A two-dimensional donor in a lens-shaped cavity and an electric field

Hard parabolas keep an electron to r + z < 6 and r − z < 8, with H = −½∇² − 1/r + 0.2z, in effective atomic units. Enclose E, the lowest level that is odd in y, in the continuum (y, z) plane.

Bounds are rounded outwards (lower ones down, upper ones up), as are the least and greatest ratios before they are added. Gaps come from the printed numbers.

The cavity runs from z = −4 to 3, so the free atom gives E ≥ −2/9 − 0.8.

With ξ = r + z, η = r − z and ψ = y f(ξ)g(η), r(H − ε)ψ/ψ = α(ξ) + β(η) − 1, where
  αf = −ξf″ − 1.5f′ + (0.05ξ² − ½εξ)f,
  βg = −ηg″ − 1.5g′ + (−0.05η² − ½εη)g.
For positive f and g that vanish at the wall, min α + min β ≥ 1 proves E ≥ ε, and max α + max β ≤ 1 proves E ≤ ε, since (H − ε)ψ/ψ then has one sign (Barta). Put ξ = 6t in f and η = 8t in g, with derivatives in t from now on. When a quotient's numerator and denominator are expanded in t^j(1 − t)^(n − j), it is a weighted mean of the ratios of their coefficients.

At ε = −0.4:
  αf = −(1/6)t f″ − 0.25f′ + (1.2t + 1.8t²)f, and a finite α needs f″(1) = −(3/2)f′(1),
  f = (1 − t)(28 − 61t + 59t² − 28t³ + 6t⁴) = 28 − 89t + 120t² − 87t³ + 34t⁴ − 6t⁵,
  α = (22.25 − 44.15t + 51.7t² − 66.5t³ + 72.6t⁴ − 43.2t⁵ + 10.8t⁶)/(28 − 61t + 59t² − 28t³ + 6t⁴),
  with ratios 22.25/28 ≈ 0.795, 89.35/107 ≈ 0.835, 164.7/174 ≈ 0.947, 143.8/158 ≈ 0.910, 75.55/86 ≈ 0.878, 22.05/27 ≈ 0.817, 3.5/4 ≈ 0.875.
  βg = −0.125t g″ − 0.1875g′ + (1.6t − 3.2t²)g, and a finite β needs g″(1) = −(3/2)g′(1),
  g = (1 − t)(4 − 3t + 10t² − 8t³ + t⁴) = 4 − 7t + 13t² − 18t³ + 9t⁴ − t⁵,
  β = (1.3125 − 0.4125t − 0.7875t² + 22.1625t³ − 44.8t⁴ + 27.2t⁵ − 3.2t⁶)/(4 − 3t + 10t² − 8t³ + t⁴),
  with ratios 1.3125/4 ≈ 0.328, 7.4625/21 ≈ 0.355, 16.8375/55 ≈ 0.306, 41.1375/82 ≈ 0.502, 32.525/67 ≈ 0.485, 6.75/27 ≈ 0.250, 1.475/4 ≈ 0.369.
Since 0.79 + 0.25 > 1, E ≥ −0.4.

At ε = −0.2:
  αf = −(1/6)t f″ − 0.25f′ + (0.6t + 1.8t²)f,
  f = (1 − t)(22 − 42t + 36t² − 15t³ + 3t⁴) = 22 − 64t + 78t² − 51t³ + 18t⁴ − 3t⁵,
  α = (16 − 35.8t + 54.65t² − 67.75t³ + 55.8t⁴ − 25.2t⁵ + 5.4t⁶)/(22 − 42t + 36t² − 15t³ + 3t⁴),
  with ratios 16/22 ≈ 0.7273, 60.2/90 ≈ 0.6689, 115.65/156 ≈ 0.7413, 112.85/149 ≈ 0.7574, 62.45/84 ≈ 0.7435, 18.75/27 ≈ 0.6944, 3.1/4 ≈ 0.7750.
  βg = −0.125t g″ − 0.1875g′ + (0.8t − 3.2t²)g,
  g = (1 − t)(2 + 2t + 4t² − 3t³ − t⁴) = 2 + 2t² − 7t³ + 2t⁴ + t⁵,
  β = (0.35t + 3.1375t² + 0.2375t³ − 15.2t⁴ + 8.8t⁵ + 3.2t⁶)/(2 + 2t + 4t² − 3t³ − t⁴),
  with ratios 0/2 ≈ 0.0000, 0.35/14 ≈ 0.0250, 4.8875/44 ≈ 0.1111, 16.2875/73 ≈ 0.2231, 7.8375/64 ≈ 0.1225, −6.5875/27 ≈ −0.2440, 0.525/4 ≈ 0.1313.
Since 0.775 + 0.224 < 1, E ≤ −0.2.

Polynomials fitted to flatten α and β do better, and are checked exactly. Numerical solutions guide the fits and each ε. The ranges are taken at ε ≈ E, and gaps are relative to the free level's binding 2/9. Degree 2 gave no enclosure.
degree | range of α | range of β | lower | upper | relative gap | seconds
3 | 0.48 | 1.1 | −1.2 | 0.0 | 5.4 | 0.2
4 | 0.15 | 0.11 | −0.39 | −0.23 | 0.72 | 0.1
6 | 0.0050 | 0.022 | −0.303 | −0.289 | 0.063 | 0.1
8 | 4.3e-5 | 7.8e-4 | −0.29676 | −0.29636 | 0.0018 | 0.1
11 | 1.5e-7 | 3.6e-6 | −0.2965601 | −0.2965582 | 8.6e-6 | 0.2
15 | 2.6e-11 | 1.6e-9 | −0.29655919303 | −0.29655919225 | 3.5e-9 | 0.2
α and β approach the separation constants 0.7743 and 0.2257 (uncertified).

Varying the coefficient of z:
coefficient of z | lower | upper
−0.2 | −0.16142 | −0.16141
0 | −0.15059 | −0.15058
0.2 | −0.29656 | −0.29655
0.4 | −0.59531 | −0.59530
E is concave in that coefficient, so at 0.2 the chords give −1.50 ≤ ⟨z⟩ ≤ −0.72.